A wire network of four cells at flux 3/8 per square

1 2 3 ·
1 1 4 4

Equal digits mark the unit squares of one cell, and thin wires follow the cells' outlines. With f = 3/8 flux quanta per square, bound the lowest eigenvalue λ of (−i d/ds − a)², where a is the vector potential along a wire and junctions are Kirchhoff. In a superconductor, λ sets the Little–Parks shift of Tc.

Bounds are rounded outwards (lower ones down, upper ones up). Percentages come from the printed bounds.

From the picture's lower left corner, the junctions are at A(1, 2), B(2, 2), C(2, 1), D(3, 1), E(2, 0). A ring of length P whose flux is δ from an integer costs at least (2πδ/P)². Share out each wire's kinetic energy among rings:

cells enclosed | wires | P | flux | level | share | share×level ≥
2 | AB AC BC | 4 | 3/8 | 9π²/256 | 1/6 | 0.0578
3 | BC BD CD | 4 | 3/8 | 9π²/256 | 1/6 | 0.0578
4 | CD CE DE | 6 | 3/4 | π²/144 | 1/2 | 0.0342
1, 2 | AB AE BC CE | 8 | 3/2 | π²/64 | 1/3 | 0.0514
2, 3, 4 | AB AC BD CE DE | 10 | 3/2 | π²/100 | 1/6 | 0.0164
1, 2, 3, 4 | AB AE BD DE | 12 | 21/8 | π²/256 | 1/3 | 0.0128

No wire's shares may exceed 1 in all, and each wire collects share×level from every ring through it. The phase θ is for later.

wire | cells beside it | ℓ | θ = 2πf∫x dy | share used | cost per probability
AB | 2 | 1 | 0 | 1 | 0.0578 + 0.0514 + 0.0164 + 0.0128 = 0.1384
AC | 1, 2 | 2 | −3π/4 | 1/3 | 0.0578 + 0.0164 = 0.0742
AE | 1 | 5 | 0 | 2/3 | 0.0514 + 0.0128 = 0.0642
BC | 2, 3 | 1 | −3π/2 | 2/3 | 0.0578 + 0.0578 + 0.0514 = 0.1670
BD | 3 | 2 | −9π/4 | 2/3 | 0.0578 + 0.0164 + 0.0128 = 0.0870
CD | 3, 4 | 1 | 0 | 2/3 | 0.0578 + 0.0342 = 0.0920
CE | 1, 4 | 1 | −3π/2 | 1 | 0.0342 + 0.0514 + 0.0164 = 0.1020
DE | 4 | 4 | −3π | 1 | 0.0342 + 0.0164 + 0.0128 = 0.0634

The cheapest wire bounds the whole, so λ ≥ 0.0634, set by DE. From above, London's trial state has constant modulus. If its phase winds (1, 0, 0, 1) times around the cells, its loop currents 2πj obey Kirchhoff's equations, with lengths as resistances and winding − flux as the source:

8j₁ − 2j₂ − j₄ = 1 − 9/8
−2j₁ + 4j₂ − j₃ = −3/8
−j₂ + 4j₃ − j₄ = −3/8
−j₁ − j₃ + 6j₄ = 1 − 3/4

Thus j ≈ (−0.0522, −0.1521, −0.1289, 0.0115), and Σj×(right side) ≈ 0.1148. Times 4π², over the total length 17, this gives λ ≤ 0.2666. The windings (1, 1, 0, 1) give the next-lowest value, 0.2847.

Solving on each wire gives an exact count. The levels below k² number Σ⌊kℓ/π⌋ plus the negative pivots of the Hermitian matrix with diagonal Σ cot kℓ and off-diagonals −Σexp(iθ)/sin kℓ.

Here every kℓ is below π, so only the pivots count.

k | pivots, A to E | count
0.3726 | 3.34, 3.94, 7.02, 2.58, 0.0013 | 0
0.3727 | 3.34, 3.94, 7.01, 2.58, −0.0011 | 1

The count gives 0.138830 ≤ λ ≤ 0.138906. The rings reach 46% of that upper bound, and London's exceeds it by 92%.

The three methods at this and other fields:

flux f | rings' bound, best shares | λ | London's bound | windings
1/20 | 0.0152 | 0.0238 to 0.0239 | 0.0242 | (0, 0, 0, 0)
1/10 | 0.0579 | 0.0903 to 0.0904 | 0.0966 | (0, 0, 0, 0)
1/5 | 0.0739 | 0.135 to 0.136 | 0.161 | (1, 0, 0, 0)
3/10 | 0.0660 | 0.124 to 0.125 | 0.177 | (1, 0, 0, 1)
3/8 | 0.0649 | 0.138830 to 0.138906 | 0.267 | (1, 0, 0, 1)
2/5 | 0.0507 | 0.132 to 0.133 | 0.258 | (1, 1, 0, 1)
1/2 | 0.111 | 0.142 to 0.143 | 0.272 | (2, 0, 1, 1)